Lower bounds from spin-reflection positivity for an 11-site piece of the square lattice in the Hubbard model

The sites, with one orbital each, lie on a square grid:

 1   2
 3   4   5   6
     7       8
     9  10  11

The 12 nearest-neighbour bonds are 1–2, 3–4–5–6, 9–10–11, 1–3, 2–4, 4–7, 6–8, 7–9 and 8–11. The Hamiltonian is H = −t Σ hᵢⱼ + U Σ nᵢ↑nᵢ↓, where hᵢⱼ = Σσ (c†ᵢσ cⱼσ + h.c.) hops along a bond. Here t = 1 and U = 2, so energies are in units of t.

E(M) is the lowest energy of this finite lattice model with 11 electrons and Sᶻ = M, that is, with total spin at least M. We certify these energies and the spin gap.

Bounds are rounded outwards (lower ones down, upper ones up), unless marked ≈. Differences and percentages come from the printed numbers.

Sites 2, 3, 5, 7, 8 and 10 form one sublattice, against five in the other, and we start from half the difference, M = 1/2. Exchange particles and holes for the down spins, with a sign on one sublattice. A state becomes a 462×462 matrix W, indexed by the occupations a of six up electrons and b of six down holes. H acts as L(W) = TW + WT + D∘W, where T is the spinless hopping, ∘ multiplies entries, and D(a, b) = 12 − 2a·b. The cross term is minus a Gram matrix.

Replacing a Hermitian W by |W| can't raise that term and changes no other, so some lowest state has W₀ ⪰ 0 (Lieb). If W ≻ 0 and L(W) ⪰ eW, then E(1/2) tr(W₀W) = tr(W₀L(W)) ≥ e tr(W₀W). This matrix form of Barta's bound needs only 462×462 factorizations for 213,444 amplitudes. The one-electron levels are ±2.3894, ±1.7872, ±1.4142, ±1.0473 and 0 (three times). W = 1 has L(W) = 2T, so the lowest six give e ≈ 2×(−6.6381) = −13.2762. The best determinant found gives −8.57411 and a converged Lanczos vector −9.09545. Errors below are measured from the latter, as shares of the correlation energy between the two, 0.52134.

The matrix exp(−βT) is a projected spin-density-wave state, and multiplying its entries by exp(−gD), a Gutzwiller factor, keeps it positive. With tr W² = 1 and δ = 10⁻⁷ added to the diagonal, the largest e and the Rayleigh quotient bracket E(1/2) (a dash is below −100):

β | g = 0 | g = 0.05 | g = 0.1 | g = 0.2 | g = 0.3
0.3 | [−10.7, −5.9] | [−10.9, −5.6] | [−11.0, −5.2] | [−11.3, −4.5] | [−11.6, −3.8]
0.5 | [−9.96, −7.7] | [−10.01, −7.4] | [−10.2, −7.1] | [−10.6, −6.4] | [−10.9, −5.6]
0.7 | [−24, −8.43] | [−10.6, −8.35] | [−9.73, −8.19] | [−10.05, −7.6] | [−10.5, −6.9]
1.5 | [–, −8.56] | [−44, −8.81] | [−18.3, −8.96] | [−9.62, −8.95] | [−9.85, −8.58]
3 | [–, −8.31] | [−57, −8.62] | [−30, −8.85] | [−18.8, −9.001] | [−15.4, −8.78]
10 | [–, −8.25] | [–, −8.57] | [−99, −8.80] | [–, −8.97] | [–, −8.77]

The best lower bound here, at β = 1.5 and g = 0.2, errs by 101%, and the best upper bound, at β = 3 and g = 0.2, by 18%. The latter state's own lower bound is worse than that of W = 1. Lanczos vectors grown from W = 1 needn't be positive, so δ is tuned for their lower bounds.

steps | least eigenvalue of W | δ | E(1/2) ≥ | error | E(1/2) ≤ | error
4 | −0.03 | 0.1 | −10.78 | 323% | −7.636 | 280%
8 | −0.006 | 0.03 | −9.77 | 129% | −9.006 | 17%
12 | −0.001 | 0.01 | −9.69 | 114% | −9.073 | 4.3%
16 | −0.002 | 0.01 | −9.48 | 74% | −9.082 | 2.6%
24 | −2×10⁻⁴ | 0.001 | −9.37 | 53% | −9.09511 | 0.065%
32 | −5×10⁻⁶ | 10⁻⁴ | −9.135 | 7.6% | −9.09540 | 0.0096%

After 92 Lanczos steps, W's eigenvalues begin 0.745, 0.494, 0.242, 0.128 and 0.126. With δ = 10⁻⁷ it proves −9.09546 ≤ E(1/2) ≤ −9.09545, in 1.3 s. Other sectors go the same way.

M | size of W | free electrons | E(M) ≥ | E(M) ≤ | E(M) − E(M − 1)
1/2 | 462 | −13.2762 | −9.0955 | −9.0954 | –
3/2 | 330 | −13.2762 | −8.9273 | −8.9272 | [0.1681, 0.1683]
5/2 | 165 | −11.1816 | −7.5332 | −7.5331 | [1.3940, 1.3942]
7/2 | 55 | −8.3532 | −5.6224 | −5.6223 | [1.9107, 1.9109]
9/2 | 11 | −4.7788 | −3.3154 | −3.3153 | [2.3069, 2.3071]
11/2 | 1 | 0.0000 | 0.0000 | 0.0000 | [3.3153, 3.3154]

So the ground state is a doublet, and the lowest state of higher spin is 0.1681 to 0.1683 above it, against 0.0000 for free electrons.